A particle in a floor plan of nine rectangles

· A · ·
B C D E
F G · ·
H I · ·

The columns are 2, 4, 4 and 2 wide, and the rows, from the top, 1, 2, 1 and 3 high. Bound the lowest eigenvalue λ of the continuum −∇² in the lettered region, with ψ = 0 on its walls. How is the kinetic energy shared between the directions?

Bounds, including the ranges in percent, are rounded outwards (lower ones down, upper ones up). Gaps and those ranges come from the printed bounds.

Enlarging the region lowers λ, so the enclosing 12×7 box gives λ ≥ π²(1/144 + 1/49) ≥ 0.2699. Rounding it into a disc of the same area 52 also lowers it (Faber–Krahn), so λ ≥ 2.4048²π/52 ≥ 0.3493. Along a wall-to-wall chord of length ℓ, the kinetic energy is at least π²/ℓ² per unit probability. Summed over the axis-parallel chords through a point, 1/ℓ² is 1/144 + 1/49 = 193/7056 in C; 1/144 + 1/36 = 5/144 in B; 1/49 + 1/36 = 85/1764 in G and I; 1/36 + 1/36 = 1/18 in F and H; 1/49 + 1/16 = 65/784 in A; 1/144 + 1/4 = 37/144 in D and E. So λ ≥ 193π²/7056 ≥ 0.2699.

The inscribed 6×6 rectangle BCFGHI gives λ ≤ π²/18 ≤ 0.5484. A better trial state mixes the normalized ground states of two rectangles, each extended by zero: u₁ on BCFGHI (6×6, level 0.5484) and u₂ on ACGI (4×7, level 0.8183). Where they overlap, (∫uᵢuⱼ, ∫∇uᵢ·∇uⱼ) is (0.781, 0.372) for u₁u₂. These are rounded to the safe side, and ψ = 5u₁ + u₂ has ∫ψ² ≥ 33.81 and ∫|∇ψ|² ≤ 18.2483, so λ ≤ 0.5398.

Hersch's method gives each shared edge its own number p, and adds p∫ψ² over that edge to the energy on one side and −p∫ψ² on the other, which changes nothing in total. Each rectangle then separates into intervals with these Robin coefficients at their ends (∞ at walls), and λ is at least the lowest rectangle's level. The table gives each interval's two coefficients and its ground state, with rounded constants and coordinates measured within the rectangle, and adds up the exact levels, each rounded down.

rectangle | x ends: ground state | y ends: ground state | level ≥
A | (∞, ∞): sin(πx/4) | (−1.04, ∞): sinh(0.348(1−y)) | 0.616 − 0.121 = 0.495
B | (∞, −0.45): sin(0.271x) | (−0.2, ∞): sin(0.632(2−y)) | 0.073 + 0.399 = 0.472
C | (0.45, 1.41): sin(0.493(4−x) + 0.34) | (−0.08, 1.04): sin(0.485(2−y) + 0.44) | 0.243 + 0.235 = 0.478
D | (−1.41, 1.42): sinh(1.41(4−x) + 2.8) | (∞, ∞): sin(πy/2) | −1.989 + 2.467 = 0.478
E | (−1.42, ∞): sinh(1.41(2−x)) | (∞, ∞): sin(πy/2) | −1.988 + 2.467 = 0.479
F | (∞, −0.35): sin(0.460x) | (0.08, 0.2): cos(0.520y − 0.15) | 0.211 + 0.270 = 0.481
G | (0.35, ∞): sin(0.537(4−x)) | (0.11, 0.08): cos(0.432y − 0.25) | 0.288 + 0.186 = 0.474
H | (∞, −0.31): sin(0.514x) | (∞, −0.08): sin(0.467y) | 0.264 + 0.218 = 0.482
I | (0.31, ∞): sin(0.526(4−x)) | (∞, −0.11): sin(0.442y) | 0.276 + 0.195 = 0.471

Hence λ ≥ 0.471, set by I. Subdividing tightens this. Each row below uses the optimal p on its grid for the lower bound, and Rayleigh–Ritz with piecewise biquadratic functions for the upper one. Graded parts grow as 1:3:5:… from both ends.

parts per side | numbers p | functions | lower | upper | gap/upper | time
1 | 10 | 21 | 0.476 | 0.501 | 5.0% | 6 ms
2 equal | 56 | 113 | 0.481 | 0.496 | 3.0% | 10 ms
4 equal | 256 | 513 | 0.4863 | 0.4934 | 1.4% | 30 ms
8 equal | 1088 | 2177 | 0.4894 | 0.4928 | 0.69% | 0.1 s
8 graded | 1088 | 2177 | 0.4909 | 0.4925 | 0.32% | 0.1 s
16 graded | 4480 | 8961 | 0.49192 | 0.49234 | 0.085% | 0.5 s

The certificate's 0.471 closes 85% of the gap between Faber–Krahn's 0.3493 and the upper bound 0.49234.

Let T be the ground state's kinetic energy along the x axis. Multiplying that term by t is the same as dividing lengths along the axis by √t, and the new level is at most 0.49234 + (t − 1)T.

t | lower | upper | hence
0.25 | 0.28631 | 0.28663 | T ≤ 0.275
0.64 | 0.39496 | 0.39549 | T ≤ 0.271
0.81 | 0.44089 | 0.44151 | T ≤ 0.271
1.21 | 0.54717 | 0.54798 | T ≥ 0.261
1.44 | 0.60738 | 0.60831 | T ≥ 0.261
4 | 1.2403 | 1.2431 | T ≥ 0.249

With 0.49192 ≤ λ ≤ 0.49234, T is 53% to 56% of λ along x (the best trial state has 54.1%).